Order of two Bloch levels at Γ in a centred rectangular lattice with plane group c2mm

A particle in the infinite continuum has H = −∇² + V, with

V = −0.4 C₁ − 0.3 C₂ − 0.4 C₃
C₁ = cos x cos y
C₂ = cos 2x
C₃ = cos 2y

The coordinates are the phases bᵢ·r of the conventional cell's reciprocal basis, so ∇² = ∂x² + 1.5∂y², with energies in units of ħ²b₁²/2m. Reciprocal vectors G = (h, j) have integer entries with h + j even, and |G|² = h² + 1.5j².

At Bloch vector k = (0, 0), sector A is odd under (x, y) → (−x, y) and (x, −y). Sector B is even under (−x, y), and odd under (x, −y). Bound their lowest levels, E_A and E_B, and Δ = E_B − E_A.

Bounds and percentage ranges are rounded outwards (lower limits down, upper ones up). Percentages, and bounds on Δ for this V, come from the printed numbers.

Term by term, V ≥ v = −(0.4×1 + 0.3×1 + 0.4×1) = −1.1.

Sector A has symmetrized waves of kinetic energy 2.5, 10, 10.5, …, of which seven are needed.

function | kinetic energy t | mean square
f₁ = sin x sin y | 2.5 | 1/4
f₂ = sin 2x sin 2y | 10 | 1/4
f₃ = sin 3x sin y | 10.5 | 1/4
f₄ = sin x sin 3y | 14.5 | 1/4
f₅ = sin 3x sin 3y | 22.5 | 1/4
f₆ = sin 2x sin 4y | 28 | 1/4
f₇ = sin x sin 5y | 38.5 | 1/4

C₁f₁ = (1/4) f₂
C₂f₁ = −(1/2) f₁ + (1/2) f₃
C₃f₁ = −(1/2) f₁ + (1/2) f₄
Vf₁ = 0.35 f₁ − 0.1 f₂ − 0.15 f₃ − 0.2 f₄
C₁f₄ = (1/4) f₂ + (1/4) f₆
C₂f₄ = −(1/2) f₄ + (1/2) f₅
C₃f₄ = (1/2) f₁ + (1/2) f₇
Vf₄ = −0.2 f₁ − 0.1 f₂ + 0.15 f₄ − 0.15 f₅ − 0.1 f₆ − 0.2 f₇

So f₁ has energy θ = 2.5 + 0.35 = 2.85, and squared couplings (after normalization) w₂ = 0.1² = 0.01, w₃ = 0.15² = 0.0225 and w₄ = 0.2² = 0.04. Orthogonal to f₁ and f₄, H ≥ t + v ≥ 10 − 1.1 = 8.9. So E = 2.8414 is a lower bound if the Schur complement of H − E on f₁ and f₄ is nonnegative. Each other function lowers that by at most the product of its couplings over t + v − E, which leaves 1/4 × [[a, b], [b, c]], with
a = 0.0086 − 0.01/6.0586 − 0.0225/6.5586 ≥ 0.00351
c = 11.8086 − 0.01/6.0586 − 0.0225/18.5586 − 0.01/24.0586 − 0.04/34.5586 ≥ 11.80416
|b| = |−0.2 − 0.01/6.0586| ≤ 0.20166
As a > 0 and ac ≥ b², E_A ≥ 2.8414. From above, f₁ + u f₄ has energy (2.85 − 0.4 u + 14.65 u²)/(1 + u²), and u = 0.017 gives E_A ≤ 2.8467.

Sector B starts at t = 2.5, 6, 10, …, of which six are needed.

function | t | mean square
g₁ = cos x sin y | 2.5 | 1/4
g₂ = sin 2y | 6 | 1/2
g₃ = cos 2x sin 2y | 10 | 1/4
g₄ = cos 3x sin y | 10.5 | 1/4
g₅ = cos x sin 3y | 14.5 | 1/4
g₆ = sin 4y | 24 | 1/2

C₁g₁ = (1/4) g₂ + (1/4) g₃
C₂g₁ = (1/2) g₁ + (1/2) g₄
C₃g₁ = −(1/2) g₁ + (1/2) g₅
Vg₁ = 0.05 g₁ − 0.1 g₂ − 0.1 g₃ − 0.15 g₄ − 0.2 g₅
C₁g₂ = (1/2) g₁ + (1/2) g₅
C₂g₂ = g₃
C₃g₂ = (1/2) g₆
Vg₂ = −0.2 g₁ − 0.3 g₃ − 0.2 g₅ − 0.2 g₆

Here θ = 2.5 + 0.05 = 2.55, and w₂ = 0.1²×2 = 0.02, w₃ = 0.1² = 0.01, w₄ = 0.15² = 0.0225 and w₅ = 0.2² = 0.04. Keeping g₁ and g₂, with E = 2.5351 below 10 − 1.1:
a = 0.0149 − 0.01/6.3649 − 0.0225/6.8649 − 0.04/10.8649 ≥ 0.00636
c = 6.9298 − 0.09/6.3649 − 0.04/10.8649 − 0.08/20.3649 ≥ 6.90805
|b| = |−0.2 − 0.03/6.3649 − 0.04/10.8649| ≤ 0.2084
As a > 0 and ac ≥ b², E_B ≥ 2.5351. From above, g₁ + u g₂ has energy (2.55 − 0.4 u + 12 u²)/(1 + 2 u²), and u = 0.029 gives E_B ≤ 2.5443.

So far −0.3116 ≤ Δ ≤ −0.2971, which already puts B lower. Now let P project on a sector's n functions of least kinetic energy, listed above or not. Ritz's upper bound ignores the rest. Schur's lower bound keeps the couplings to them, but lowers V to −1.1 among them. Aronszajn's lowers W = V + 1.1 ≥ 0 to WP(PWP)⁻¹PW, and also bounds the second level, which Temple's inequality needs.

sector | n | Ritz (upper) | Schur | Aronszajn | Temple | (upper − best lower)/splitting | time
A | 1 | 2.8500 | 2.8411 | 2.8411 | 2.8380 | 2.9% | 4 ms
A | 3 | 2.8457 | 2.8418 | 2.8418 | 2.8399 | 1.3% | 4 ms
A | 7 | 2.8422446 | 2.8422433 | 2.8422433 | 2.8422399 | 0.00042% | 4 ms
B | 1 | 2.550 | 2.533 | 2.533 | 2.511 | 5.6% | 4 ms
B | 3 | 2.5427 | 2.5353 | 2.5354 | 2.5235 | 2.4% | 3 ms
B | 7 | 2.5361842 | 2.5361765 | 2.5361766 | 2.5361368 | 0.0025% | 3 ms
B | 16 | 2.53617691 | 2.53617690 | 2.53617690 | 2.53617690 | 3.3×10⁻⁶% | 5 ms

Hence −0.30606770 ≤ Δ ≤ −0.30606639, and B is lower. Among all the levels at this k (uncertified), E_A is band 5 and E_B is band 4.

First-order perturbation theory gives Δ = −0.3. Second order gives 2.85 − 0.01/7.5 − 0.0225/8 − 0.04/12 ≈ 2.842521 for A, which is provably too high, by 0.090% to 0.091% of |Δ|. For B it gives 2.55 − 0.02/3.5 − 0.01/7.5 − 0.0225/8 − 0.04/12 ≈ 2.536807, which is provably too high, by about 0.21% of |Δ|.

With λV in place of V, the two unrounded second-order sums predict Δ ≈ −0.3 λ − 0.005714 λ².

λ | predicted | certified Δ
−1 | 0.294 | [0.294, 0.295]
0.25 | −0.0754 | [−0.0754, −0.0753]
0.5 | −0.151 | [−0.152, −0.151]
1 | −0.306 | [−0.307, −0.306]
2 | −0.623 | [−0.626, −0.625]
4 | −1.29 | [−1.32, −1.31]